First hole band in a continuum model of twisted bilayer MoTe₂ at 2.5°

Take a moiré period of 8.1 nm and a mass of 0.6 mₑ, rounded so that a wave p = (h, j), in reciprocal vectors 60° apart, costs 51|p|² = 51(h² + hj + j²) meV. Summing over g = (1, 0), (−1, 1), (0, −1), and with illustrative couplings, one valley's holes see −22 Σ cos(g·r + 108°) in layer 1 and −22 Σ cos(g·r − 108°) in layer 2. Tunnelling out of layer 2 multiplies by −13 Σ exp(iq·r), over q = (−1/3, −1/3), (2/3, −1/3), (−1/3, 2/3). Bloch vector k has p = k + G + K in layer 1 and k + G − K in layer 2, with K = (1/3, 1/3). G is any reciprocal vector. With bands E₁(k) ≤ E₂(k) ≤ …, bound the first one's width W and the gap Δ = min E₂ − max E₁, and test whether the band is topological.

Bounds not marked as approximate are rounded outwards (lower ones down, upper ones up), scaled squared distances up and margins down. Percentages and bounds on W and Δ come from the printed numbers.

The potential is at least −64.6 and the tunnelling at most 39 in norm, so H ≥ 51|p|² − 103.6. Using that on the waves beyond a cutoff, in the Schur complement, gives a lower matrix to set against Ritz's. At Γ and ±K, combine each wave with its turns by 120°, which takes (1, 0) to (−1, 1), and by 240°, weighted by 1, ωᵐ and ω²ᵐ, with ω = exp(2πi/3). H conserves this rotation index m, and the waves with |p|² ≤ 1/3 give these small matrices:

k | m | layer: diagonal entry | size of coupling | lowest level ≤ | with more waves
Γ | 0 | 1: 17 − 22 cos 108° ≈ 23.80; 2: 17 − 22 cos 108° ≈ 23.80 | 26 | −2.20 | [−4.40, −4.39]
Γ | 1 | 1: 17 − 22 cos 228° ≈ 31.721; 2: 17 − 22 cos 228° ≈ 31.721 | 13 | 18.73 | [4.52, 4.53]
Γ | 2 | 1: 17 − 22 cos 348° ≈ −4.519; 2: 17 − 22 cos 348° ≈ −4.519 | 13 | −17.51 | [−20.74, −20.73]
K | 0 | 1: 17 − 22 cos 108° ≈ 23.80; 2: 0 | 13√3 | −13.56 | [−22.66, −22.65]
K | 1 | 1: 17 − 22 cos 348° ≈ −4.519 | – | −4.51 | [−16.25, −16.24]
K | 2 | 1: 17 − 22 cos 228° ≈ 31.721 | – | 31.73 | [11.19, 11.20]

Inversion with the layers swapped gives −K the levels of K, with the same m. In the whole zone |k| ≤ 1/√3, and one lower matrix serves for all levels below −9 if the omitted waves lie higher:

waves | omitted waves at least | upper − lower for E₁ and E₂ at the corners
24 | 51(√(13/3) − 1/√3)² − 103.6 ≈ 12 | up to about 7.6
42 | 51(√(19/3) − 1/√3)² − 103.6 ≈ 88 | up to about 0.14
72 | 51(√(31/3) − 1/√3)² − 103.6 ≈ 251 | up to about 0.00092

The symmetry k → −k, the rotations and a mirror with complex conjugation leave 1/12 of the zone, a triangle with corners Γ = (0, 0), M = (1/2, 0) and K = (1/3, 1/3). Cut it into cells, and let μ ≤ E₁ be the lower matrix's least eigenvalue. For any point c, μ − 51|k − c|² is concave in k, so its least value at the corners bounds the whole cell. With rounded entries, four triangles give E₁ ≥ −23.56:

corners | μ there | c | 51 × squared distance to c | least difference
Γ, (1/4, 0), (1/6, 1/6) | −20.74, −21.61, −21.83 | (0.11, 0.1) | 1.69, 0.80, 0.59 | −22.43
(1/6, 1/6), (1/3, 1/12), K | −21.83, −22.16, −22.66 | (0.28, 0.26) | 1.64, 1.26, 0.62 | −23.47
(1/4, 0), M, (1/6, 1/6) | −21.61, −22.28, −21.83 | (0.35, 0.07) | 1.12, 0.87, 1.29 | −23.15
(1/3, 1/12), M, K | −22.16, −22.28, −22.66 | (0.41, 0.18) | 1.16, 1.24, 0.90 | −23.56

From above, freeze each cell's lowest state at its centre. Its energy is convex in k, so the corners prove E₁ ≤ −19.67:

corners | frozen state's energy there
Γ, (1/4, 0), (1/12, 1/12) | −19.67, −20.69, −20.94
(1/12, 1/12), (1/4, 0), (1/6, 1/6) | −20.72, −21.18, −21.44
(1/6, 1/6), M, K | −20.63, −20.83, −21.42
(1/4, 0), M, (1/6, 1/6) | −21.16, −21.00, −20.95

E₂ is bounded from below like E₁, after adding to the lower matrix a large multiple of the projector on the centre's lowest state, which has rank one. Conversely, E₁ ≤ −22.6505 at K, E₁ ≥ −20.7330 at Γ and E₂ ≤ −16.2487 at K, so Δ ≤ 4.4843 and W ≥ 1.9175. The slack is the distance to that, as a share of it. Now bisect the worst cell repeatedly, each half keeping its parent's bound if that is better. Here the corner values and distances aren't rounded.

triangles, at most | min E₁ ≥ | max E₁ ≤ | min E₂ ≥ | W ≤ | slack | time
4 | −23.54 | −19.67 | −17.95 | 3.87 | 102% | 0.1 s
16 | −22.682 | −20.728 | −16.484 | 1.954 | 1.9% | 0.7 s
64 | −22.6509 | −20.7329 | −16.2510 | 1.9180 | 0.026% | 2.8 s

So 1.9175 ≤ W ≤ 1.9180 and 4.4819 ≤ Δ ≤ 4.4843 meV. The band is isolated, with Δ/W ≥ 2.3, and has m = 2, 0 and 0 at Γ, K and −K. Up to sign, their sum is the Chern number modulo 3, so it isn't zero.

As the bias (half of which is added to layer 1, and half taken from the last layer) varies from its 0 meV, these are the lowest state's m and the least margin by which it lies below the next:

bias | Γ | K | −K
0 | 2, by 10 | 0, by 6.4 | 0, by 6.4
5 | 2, by 11 | 0, by 10 | 0, by 2.3
15 | 2, by 17 | 0, by 19 | 1, by 5.1
40 | 2, by 23 | 0, by 40 | 1, by 18
80 | 2, by 27 | 0, by 50 | 1, by 25

So bands 1 and 2 touch at −K between 5 and 15.